Lehmann's bounds on four ³B₃u levels of H₆⁴⁺ (2 × 3 ladder, R = 3 bohr)

Two electrons move in the continuum around fixed nuclei: H(1), H(2) and H(3) are one row of a square grid of spacing R, and H(4), H(5) and H(6) lie beside them in that order, where R = 3. In atomic units Ĥ = h₁ + h₂ + 1/r₁₂, with h = −∇²/2 − 1/r_H(1) − 1/r_H(2) − 1/r_H(3) − 1/r_H(4) − 1/r_H(5) − 1/r_H(6). Energies omit the nuclear repulsion, 7·1/3 + 4·1/4.243 + 2·1/6 + 2·1/6.708 ≈ 3.908. The point group is D2h, with H(1) at (−1.50, −3.00, 0) and H(2) at (−1.50, 0, 0) and the others placed by symmetry. In the sector ³B₃u (transforming like x), the levels are E₀ ≤ E₁ ≤ …, with each multiplet counted once. Enclose the lowest few together.

Energy bounds are rounded outwards (lower ones and ρ down, upper ones up), and certified gaps are rounded up. Heights above E₀ and their percentages come from the printed bounds.

The states of h below −0.683 are counted by the eigenvalues above 1 of its Birman–Schwinger kernel. Expanding that in 1710 Sturmians, with a bound on the rest, shows that eigenvalue number 34 is at most 0.992, so there are only 33: 9×ag + 5×b₃u + 5×b₂u + 3×b₁g + 4×b₁u + 3×b₃g + 3×b₂g + au. Gaussian orbitals |i⟩ approximate those. Bounds on their residuals prove h ≥ Σ eᵢ|i⟩⟨i| − 0.683(1 − P), where P projects on all 33. These are the main ones used below, with their radius about the centre of charge, their mean inverse distance from each kind of centre (which shows where they sit) and their e:

orbital | √⟨r²⟩ | ⟨1/r_H(1)⟩ | ⟨1/r_H(2)⟩ | e
1ag | 2.05 | 0.31 | 0.64 | −2.1035
1b₃u | 2.36 | 0.31 | 0.68 | −1.8527
1b₂u | 3.15 | 0.42 | 0.33 | −1.8457
2ag | 3.27 | 0.42 | 0.39 | −1.7011
1b₁g | 3.4 | 0.44 | 0.31 | −1.6014
2b₃u | 3.5 | 0.44 | 0.40 | −1.4823
3ag | 3.2 | 0.27 | 0.42 | −1.2634
3b₃u | 4.3 | 0.23 | 0.32 | −1.0301

Without repulsion a configuration has its bare energy, the sum of its e. A state with an electron outside P is only known to lie above −2.1035 − 0.683 = −2.7865, a ceiling on every bound from these orbitals. Bazley's projection restores part of the repulsion: by Cauchy–Schwarz, 1/r₁₂ is at least the operator that is (Q r₁₂ Q)⁻¹ on a set Q of configurations and 0 elsewhere, so that replacement lowers every level.

Alone in Q, a configuration is lifted by 1/⟨r₁₂⟩, which is less than its true ⟨1/r₁₂⟩, while the others stay at their bare energies. The lowest few are:

sector | configuration | bare | ⟨r₁₂⟩ | bare + 1/⟨r₁₂⟩ | ⟨1/r₁₂⟩
³B₃u | 1ag 1b₃u | −2.1035 − 1.8527 = −3.9562 | 3.471 | −3.67 | 0.324
³B₃u | 1ag 2b₃u | −2.1035 − 1.4823 = −3.5858 | 3.782 | −3.32 | 0.304
³B₃u | 1b₃u 2ag | −1.8527 − 1.7011 = −3.5538 | 3.808 | −3.29 | 0.301
³B₃u | 1b₂u 1b₁g | −1.8457 − 1.6014 = −3.4471 | 4.700 | −3.23 | 0.257
³B₃u | 2ag 2b₃u | −1.7011 − 1.4823 = −3.1834 | 4.786 | −2.97 | 0.250
³B₃u | 1ag 3b₃u | −2.1035 − 1.0301 = −3.1336 | 4.463 | −2.91 | 0.265
³B₃u | 1b₃u 3ag | −1.8527 − 1.2634 = −3.1161 | 3.960 | −2.86 | 0.317

That projection supplies a ρ ≤ Eₙ. Take the lowest n Ritz functions ψ of K correlated Gaussians, with upper bounds λ and residuals r = (Ĥ − λ)ψ. If their matrix of (Ĥ − x)(Ĥ − ρ) has k negative eigenvalues, then at least k levels lie between x and ρ, so Eₙ₋ₖ > x. That is Lehmann's bound. Even with half its kinetic energy, h is certified to stay above −3.1. So with T the electrons' kinetic energy and any s > 0, Ĥ + c ≥ (T + s)/2 for c = 6.2 + s/2. Dividing the product by Ĥ + c gives a weighted bound, in which (ρ + c)μ takes the place of ‖r‖² when x is near λ, for a certified μ ≥ 2⟨r|(T + s)⁻¹|r⟩. For comparison, "one by one" estimates the gap from applying that to single functions from the top down, each taking as its ρ the better of the result for the level above and Bazley's bound on it.

³B₃u has 9·5 (ag⊗b₃u) + 5·3 (b₂u⊗b₁g) + 4·3 (b₁u⊗b₂g) + 3·1 (b₃g⊗au) = 75 configurations. With Q made from the lowest orbitals:

orbitals | size of Q | E₀ ≥ | E₁ ≥ | E₂ ≥ | E₃ ≥ | E₄ ≥
2 | 1 | −3.6682 | −3.5858 | −3.5538 | −3.4471 | −3.1834
4 | 2 | −3.6674 | −3.5858 | −3.4471 | −3.2869 | −3.1834
6 | 5 | −3.6654 | −3.3343 | −3.2722 | −3.2031 | −3.1336
9 | 8 | −3.6580 | −3.3327 | −3.2687 | −3.2013 | −3.1336
13 | 12 | −3.6573 | −3.3326 | −3.2685 | −3.1982 | −3.1336
33 | 75 | −3.6537 | −3.3272 | −3.2607 | −3.1942 | −2.9400

Take n = 4, ρ = −2.94, s = 1 and c = 6.7. In brackets is each Ritz value's gap to its weighted lower bound, with both rounded outwards:

K | λ₀ | λ₁ | λ₂ | λ₃ | seconds
4 | −3.543 (1.920) | −3.180 (1.962) | −3.105 (1.618) | −3.040 (1.268) | 0.4
8 | −3.603 (1.155) | −3.274 (1.200) | −3.164 (0.735) | −3.109 (0.681) | 0.8
16 | −3.635 (0.108) | −3.303 (0.363) | −3.225 (0.340) | −3.166 (0.346) | 1.8
32 | −3.643 (0.038) | −3.312 (0.083) | −3.242 (0.109) | −3.176 (0.172) | 5.1
64 | −3.6456 (0.0079) | −3.315 (0.020) | −3.246 (0.033) | −3.181 (0.035) | 17
128 | −3.6462 (0.0014) | −3.3165 (0.0035) | −3.2471 (0.0059) | −3.1824 (0.0063) | 64

At K = 128, the certified gaps compare with the estimates from the matrix's diagonal alone:

level | ‖r‖²/(ρ − λ) | unweighted gap | μ(ρ + c)/(ρ − λ) | weighted gap | one by one
E₀ | 0.0670/0.7062 ≈ 0.095 | 0.098 | 0.000250·3.76/0.7062 ≈ 0.0013 | 0.0014 | 0.0026
E₁ | 0.0799/0.3765 ≈ 0.21 | 0.28 | 0.000343·3.76/0.3765 ≈ 0.0034 | 0.0035 | 0.021
E₂ | 0.106/0.3071 ≈ 0.35 | 0.30 | 0.000473·3.76/0.3071 ≈ 0.0058 | 0.0059 | 0.028
E₃ | 0.0755/0.2424 ≈ 0.31 | 0.29 | 0.000399·3.76/0.2424 ≈ 0.0062 | 0.0063 | 0.0062

level | leading configurations (uncertified) | best enclosure | height above E₀
E₀ | 1ag 1b₃u 97% | [−3.6476, −3.6462] | —
E₁ | 1ag 2b₃u 57%, 1b₃u 2ag 24% | [−3.3200, −3.3165] | [0.3262, 0.3311] (±0.75%)
E₂ | 1b₃u 2ag 63%, 1ag 2b₃u 33% | [−3.2530, −3.2471] | [0.3932, 0.4005] (±0.92%)
E₃ | 1b₂u 1b₁g 77%, 1b₃u 2ag 10% | [−3.1887, −3.1824] | [0.4575, 0.4652] (±0.83%)